A sum of squares for spinless fermions on a triangular prism

The c are fermion operators, and n = c†c. There are N particles. Enclose the lowest eigenvalue E₀ of
  (a) H = −n₁n₂ − n₁n₃ − n₁n₄ − n₂n₃ − n₂n₅ − n₃n₆ − n₄n₅ − n₄n₆ − n₅n₆ − (c†₁c₂ + c†₁c₃ + c†₁c₄ + c†₂c₃ + c†₂c₅ + c†₃c₆ + c†₄c₅ + c†₄c₆ + c†₅c₆ + h.c.); N = 4
  (b) H = −2n₁n₂ − 2n₁n₃ − 2n₁n₄ − 2n₂n₃ − 2n₂n₅ − 2n₃n₆ − 2n₄n₅ − 2n₄n₆ − 2n₅n₆ − (2c†₁c₂ + 2c†₁c₃ + c†₁c₄ + 2c†₂c₃ + c†₂c₅ + c†₃c₆ + 2c†₄c₅ + 2c†₄c₆ + 2c†₅c₆ + h.c.); N = 2

Bounds are rounded outwards (lower ones down, upper ones up). Unless stated otherwise, percentages come from the rounded numbers as printed.

(a) The aim is to write the energy as a constant plus squares A†A, whose means cannot be negative. H is unchanged by complex conjugation and the site permutations (1 5 3 4 2 6) and (1 2)(4 5). Average the ground state over the group that these generate, and write ≃ between operators that then have equal means. Then H ≃ −12c†₁c₂ − 6c†₁c₄ − 6n₁n₂ − 3n₁n₄. Take
  A₁ = c†₄ + c†₅ + c†₆
    A₁†A₁ = 3 − n₄ − n₅ − n₆ − (c†₄c₅ + c†₄c₆ + c†₅c₆ + h.c.) ≃ 3 − 3n₁ − 6c†₁c₂
  A₂ = 1 − c†₂c₃ − c†₅c₂ − n₂n₃
    A₂†A₂ = 1 + n₂ + n₃ − 2n₂n₃ − n₂n₅ − (c†₂c₃ + c†₂c₅ + h.c.) ≃ 1 + 2n₁ − 2c†₁c₂ − 2c†₁c₄ − 2n₁n₂ − n₁n₄
  (Σn − 4) ≃ −4 + 6n₁, whose mean is 0
Let W = 2A₁†A₁ + 6A₂†A₂ − (Σn − 4), and compare it with the energy term by term:
operator | coefficient in W | in 2H
c†₁c₂ | 2·(−6) + 6·(−2) = −24 | −24
c†₁c₄ | 6·(−2) = −12 | −12
n₁n₂ | 6·(−2) = −12 | −12
n₁n₄ | 6·(−1) = −6 | −6
n₁ | 2·(−3) + 6·2 − 6 = 0 | 0
1 | 2·3 + 6 + 4 = 16 | 0
So 2H ≃ W − 16. As ⟨W⟩ ≥ 0, E₀ ≥ −8.

For an upper bound, take the state (unnormalized; a ket lists its sites' occupations, and its own creation operators stand in the order of those sites):
  4|111100⟩ + 4|111010⟩ + 4|111001⟩ − 3|110101⟩ − 3|110011⟩ + 3|101110⟩ − 3|101011⟩ + 4|100111⟩ + 3|011110⟩ + 3|011101⟩ + 4|010111⟩ + 4|001111⟩ on sites 1, 2, 3, 4, 5 and 6, with ⟨c†₁c₂⟩ = ⟨c†₁c₃⟩ = ⟨c†₂c₃⟩ = ⟨c†₄c₅⟩ = ⟨c†₄c₆⟩ = ⟨c†₅c₆⟩ = 1/6, ⟨c†₁c₄⟩ = ⟨c†₂c₅⟩ = ⟨c†₃c₆⟩ = 8/25, ⟨n₁n₂⟩ = ⟨n₁n₃⟩ = ⟨n₂n₃⟩ = ⟨n₄n₅⟩ = ⟨n₄n₆⟩ = ⟨n₅n₆⟩ = 11/25, ⟨n₁n₄⟩ = ⟨n₂n₅⟩ = ⟨n₃n₆⟩ = 1/3
This gives −12·(1/6) − 6·(8/25) = −98/25 from the hopping and −6·(11/25) − 3·(1/3) = −91/25 from the interaction. So ⟨H⟩ = −7.56.

Hence −8 ≤ E₀ ≤ −7.56, a gap of 11% of the energy that the trial state gains by hopping (3.92). Numerically (uncertified) E₀ ≈ −7.5616, so the lower bound has over 99% of the slack. Of the unrounded lower bound's slack in the ground state, in shares rounded to add up, the squares in turn hold 0%, 100%.

(b) Average as before. Then H ≃ −24c†₁c₂ − 6c†₁c₄ − 12n₁n₂ − 6n₁n₄. Take
  A₁ = 7c₂ − 8c₃ − c₄ + 2c₆ − 7n₁c₂ + 8n₂c₃
    A₁†A₁ = 49n₂ + 64n₃ + n₄ + 4n₆ − 49n₁n₂ − 64n₂n₃ − (56c†₂c₃ + 7c†₂c₄ − 14c†₂c₆ − 8c†₃c₄ + 16c†₃c₆ + 2c†₄c₆ − 56n₁c†₂c₃ − 7n₁c†₂c₄ + 14n₁c†₂c₆ + 8n₂c†₃c₄ − 16n₂c†₃c₆ + h.c.) ≃ 118n₁ − 116c†₁c₂ − 32c†₁c₄ + 30c†₁c₅ − 113n₁n₂ + 112n₁c†₂c₃ + 14n₁c†₂c₄ − 44n₁c†₂c₆ + 32n₂c†₁c₄
  A₂ = 3c†₁ + 2c†₂ + 2c†₃ + 2c†₄ + 2c†₅ + 3c†₆ − 2n₁c†₂ − 3n₂c†₁ − 2n₂c†₃ − 2n₃c†₂
    A₂†A₂ = 34 − 13n₁ − 17n₂ − 8n₃ − 4n₄ − 4n₅ − 9n₆ + 13n₁n₂ + 8n₁n₃ + 8n₂n₃ − 8n₁n₂n₃ − (6c†₁c₃ + 6c†₁c₄ + 6c†₁c₅ + 9c†₁c₆ + 4c†₂c₄ + 4c†₂c₅ + 6c†₂c₆ + 4c†₃c₄ + 4c†₃c₅ + 6c†₃c₆ + 4c†₄c₅ + 6c†₄c₆ + 6c†₅c₆ − 4n₁c†₂c₄ − 4n₁c†₂c₅ − 6n₁c†₂c₆ − 6n₂c†₁c₃ − 6n₂c†₁c₄ − 6n₂c†₁c₅ − 9n₂c†₁c₆ − 4n₂c†₃c₄ − 4n₂c†₃c₅ − 6n₂c†₃c₆ − 4n₃c†₂c₄ − 4n₃c†₂c₅ − 6n₃c†₂c₆ + h.c.) ≃ 34 − 55n₁ − 44c†₁c₂ − 32c†₁c₄ − 66c†₁c₅ + 29n₁n₂ + 12n₁c†₂c₃ + 40n₁c†₂c₄ + 46n₁c†₂c₆ + 40n₂c†₁c₄ − 8n₁n₂n₃
  A₃ = 4n₂ − 10n₅ + 2c†₁c₃ + c†₄c₁ − 7c†₄c₅ + 5c†₄c₆ + 2c†₅c₂ + 7c†₅c₆ + 3c†₆c₃ (a G condition, as squares of one-body operators are called)
    A₃†A₃ = n₁ + 20n₂ + 13n₃ + 149n₅ + 74n₆ − 4n₁n₃ − n₁n₄ − 84n₂n₅ − 9n₃n₆ − 49n₄n₅ − 25n₄n₆ − 49n₅n₆ − (7c†₁c₅ − 5c†₁c₆ + 20c†₂c₅ − 14c†₂c₆ + 105c†₅c₆ − 8n₂c†₁c₃ − 4n₂c†₁c₄ − 12n₂c†₃c₆ + 28n₂c†₄c₅ − 20n₂c†₄c₆ − 28n₂c†₅c₆ + 6n₃c†₁c₆ − 7n₄c†₁c₅ + 5n₄c†₁c₆ − 35n₄c†₅c₆ + 20n₅c†₁c₃ + 10n₅c†₁c₄ + 14n₅c†₂c₆ + 30n₅c†₃c₆ + 50n₅c†₄c₆ + 35n₆c†₄c₅ − 4c†₁c†₂c₅c₃ + 2c†₁c†₅c₄c₂ + 14c†₁c†₅c₄c₃ − 7c†₁c†₅c₆c₄ − 7c†₁c†₆c₄c₃ − 14c†₁c†₆c₅c₃ − 10c†₂c†₄c₆c₅ + 6c†₂c†₆c₅c₃ − 21c†₃c†₄c₆c₅ + h.c.) ≃ 257n₁ − 210c†₁c₂ − 40c†₁c₄ + 24c†₁c₅ − 127n₁n₂ − 94n₁n₄ − 84n₁c†₂c₃ − 36n₁c†₂c₄ − 48n₂c†₁c₄ − 2c†₁c†₅c₄c₂
  (Σn − 2) ≃ −2 + 6n₁, whose mean is 0
Let W = 2A₁†A₁ + 2A₂†A₂ + 3A₃†A₃ − 150(Σn − 2):
operator | in W | in 40H
c†₁c₂ | 2·(−116) + 2·(−44) + 3·(−210) = −950 | −960
c†₁c₄ | 2·(−32) + 2·(−32) + 3·(−40) = −248 | −240
n₁n₂ | 2·(−113) + 2·29 + 3·(−127) = −549 | −480
n₁n₄ | 3·(−94) = −282 | −240
n₁ | 2·118 + 2·(−55) + 3·257 − 150·6 = −3 | 0
c†₁c₅ | 2·30 + 2·(−66) + 3·24 = 0 | 0
n₁c†₂c₄ | 2·14 + 2·40 + 3·(−36) = 0 | 0
n₁c†₂c₆ | 2·(−44) + 2·46 = 4 | 0
n₂c†₁c₄ | 2·32 + 2·40 + 3·(−48) = 0 | 0
n₁c†₂c₃ | 2·112 + 2·12 + 3·(−84) = −4 | 0
n₁n₂n₃ | 2·(−8) = −16 | 0
c†₁c†₅c₄c₂ | 3·(−2) = −6 | 0
1 | 2·34 − 150·(−2) = 368 | 0
So 40H ≃ W − 368 + 3n₁ − 10c†₁c₂ + 8c†₁c₄ + 69n₁n₂ + 42n₁n₄ + 4n₁c†₂c₃ − 4n₁c†₂c₆ + 6c†₁c†₅c₄c₂ + 16n₁n₂n₃. As ⟨W⟩ ≥ 0 and products of n's have means in [0, 1] and the other terms in [−½, ½], E₀ ≥ (−368 − 5 − 4 − 2 − 2 − 3)/40 = −48/5 = −9.6.

For an upper bound, take the state:
  6|100100⟩ + 5|100010⟩ + 5|100001⟩ + 5|010100⟩ + 6|010010⟩ + 5|010001⟩ + 5|001100⟩ + 5|001010⟩ + 6|001001⟩ on sites 1, 2, 3, 4, 5 and 6, with ⟨c†₁c₂⟩ = ⟨c†₁c₃⟩ = ⟨c†₂c₃⟩ = ⟨c†₄c₅⟩ = ⟨c†₄c₆⟩ = ⟨c†₅c₆⟩ = 85/258, ⟨c†₁c₄⟩ = ⟨c†₂c₅⟩ = ⟨c†₃c₆⟩ = ⟨n₁n₂⟩ = ⟨n₁n₃⟩ = ⟨n₂n₃⟩ = ⟨n₄n₅⟩ = ⟨n₄n₆⟩ = ⟨n₅n₆⟩ = 0, ⟨n₁n₄⟩ = ⟨n₂n₅⟩ = ⟨n₃n₆⟩ = 6/43
This gives −24·(85/258) = −340/43 from the hopping and −6·(6/43) = −36/43 from the interaction. So ⟨H⟩ = −376/43 ≤ −8.7441.

Hence −9.6 ≤ E₀ ≤ −8.7441, a gap of 11% of the energy that the trial state gains by hopping (7.907). Numerically E₀ ≈ −8.7446, so the lower bound has over 99% of the slack. The squares hold 6%, 7%, 28%, and the leftover terms 59%.